Bounds on the magnetization of the ionic Hubbard model on the two-leg ladder at n = 5/4

Spin-½ electrons move on an infinite one-dimensional lattice with sites A, B, C and D in each cell. Each cell's bonds, with the far end's cell offset in brackets, are of two types:
  α (legs): A–C, B–D, C–A(1), D–B(1), with t = 1
  β (rungs): A–B, C–D, with t = 0.5
Each site has three bonds.

  H = −Σ_bonds t T_ij + Σ_sites [U d_i + ε n_i],

with T_ij = Σ_σ (c†_iσ c_jσ + h.c.), n_i = n_i↑ + n_i↓ and d_i = n_i↑ n_i↓. Here U = 8; ε = 3 on A and D; ε = −3 on B and C. There are n = 5/4 electrons per site, or 5 per cell. Let m be twice the total Sᶻ per site, and e(m) the lowest energy per site at that m. How large can m be in a ground state, with and without a field term −b m?

Bounds are rounded outwards (lower ones down, upper ones up), and the lines' intercepts down. Percentages come from the printed numbers, and the percentage of saturation is rounded up.

Lower bounds come from Anderson's argument. In a symmetry-averaged state equivalent terms have equal means, so one cell of H − μ Σ n_i − 2bSᶻ has the same mean as any cluster operator h with the same total coefficient for each type of term. That mean is at least the lowest level of h over all particle numbers. The equivalent sites are A ~ D and B ~ C. The coefficients are optimized on the sites A0 B0 C0 D0, and then on A0 B0 C0 D0 A1 B1 C1, there with T_ij and S_i·S_j allowed on further pairs (S_i the spin at i), in 7 s a point. Sites are named by position, so B1 is site B of cell 1. Upper bounds are from matrix-product states of bond dimension up to 56. The gap between the two is given relative to the energy 0.537 that the lowest trial state gains over uncorrelated sites, filled at random so as to minimize just the on-site terms. These have energy 1.250.

At m = 1/12, with sites numbered from 1 as listed, the coefficients on four sites, at μ = 6.29 and b = 0, round to
  h = −4(T_13 + T_24)/2 − (T_12 + T_34)/2 + 16(d_1 + d_4)/2 + 16(d_2 + d_3)/2 − 6.58(n_1 + n_4)/2 − 18.58(n_2 + n_3)/2.
With 0, 1, 2, … electrons the lowest levels are about 0.00, −10.20, −19.92, −25.28, −29.848, −29.859, −29.08, −23.94, −18.32. The proved minimum gives e ≥ [−29.8593 + 6.29 × 5]/4 ≥ 0.397.

At m = 7/12, the coefficients on four sites, at μ = 5.395 and b = 1.252, round to
  h = −4(T_13 + T_24)/2 − (T_12 + T_34)/2 + 16(d_1 + d_4)/2 + 16(d_2 + d_3)/2 − 4.79(n_1 + n_4)/2 − 16.79(n_2 + n_3)/2 − 5.008(Sᶻ_1 + Sᶻ_4)/2 − 5.008(Sᶻ_2 + Sᶻ_3)/2.
The levels are about 0.00, −10.55, −20.55, −23.85, −26.625, −26.636, −26.13, −18.92, −11.16. The proved minimum gives e ≥ [−26.6363 + 5.395 × 5 + 1.252 × 7/3]/4 ≥ 0.815.

The table's other lower bounds, including all those on 7 sites, come from separate certificates that are not shown. Unless stated otherwise, what follows uses the better lower bound in each row. Full polarization is m = 3/4. Each certificate holds at every m, as a line of slope b below e(m).
m | lower bound, 4 sites | lower bound, 7 sites | upper bound | gap | the better bound's line
0 | 0.397 | 0.636 | 0.713 | 14% | 0.636
1/12 | 0.397 | 0.636 | 0.716 | 15% | 0.635 + 0.01m
1/4 | 0.397 | 0.650 | 0.716 | 12% | 0.553 + 0.386m
5/12 | 0.606 | 0.767 | 0.825 | 11% | 0.439 + 0.785m
1/2 | 0.710 | 0.840 | 0.886 | 8.6% | 0.369 + 0.941m
7/12 | 0.815 | 0.920 | 0.955 | 6.5% | 0.35 + 0.976m
3/4 | 1.023 | 1.090 | 1.106 | 3.0% | –
At full polarization any large enough b will do, so no line is listed.

Without a field, no line may lie above a trial energy at the ground state's m. Here the state with m = 0 reaches 0.713, so m ≤ (0.713 − 0.439)/0.785 ≤ 0.35. That is 47% of saturation at most. By convexity and spin reversal e(0) is the minimum, so full polarization costs at least 1.090 − 0.713 = 0.377 and at most 1.106 − 0.636 = 0.47 per site. To beat the state with m = 1/2, saturation needs b ≥ (1.090 − 0.886)/0.25 ≥ 0.816.

In a field, m minimizes e − bm. A line a + sm and a trial value Φ of e − bm then require a + (s − b)m ≤ Φ.
  At b = 0.2 the state with m = 1/4 reaches 0.666, so m ≤ (0.666 − 0.439)/(0.785 − 0.2) ≤ 0.39.
  At b = 0.4 the state with m = 1/4 reaches 0.616, so m ≥ (0.616 − 0.636)/(0 − 0.4) ≥ 0.05 and m ≤ (0.616 − 0.369)/(0.941 − 0.4) ≤ 0.46.
  At b = 0.6 the state with m = 1/4 reaches 0.566, so m ≥ (0.566 − 0.635)/(0.01 − 0.6) ≥ 0.11 and m ≤ (0.566 − 0.350)/(0.976 − 0.6) ≤ 0.58.
  At b = 0.8 the state with m = 1/2 reaches 0.486, so m ≥ (0.486 − 0.635)/(0.01 − 0.8) ≥ 0.18.

Convexity also brackets the field that holds a given m between chords (lower limits under 0.01 are left out):
  m = 1/12: b ≤ (0.716 − 0.636)/(1/6) ≤ 0.48
  m = 1/4: b ≤ (1.106 − 0.650)/0.5 ≤ 0.92
  m = 5/12: b ≥ (0.767 − 0.716)/(1/6) ≥ 0.30 and b ≤ (1.106 − 0.767)/(1/3) ≤ 1.02
  m = 1/2: b ≥ (0.840 − 0.716)/0.25 ≥ 0.49 and b ≤ (1.106 − 0.840)/0.25 ≤ 1.07
  m = 7/12: b ≥ (0.920 − 0.716)/(1/3) ≥ 0.61 and b ≤ (1.106 − 0.920)/(1/6) ≤ 1.12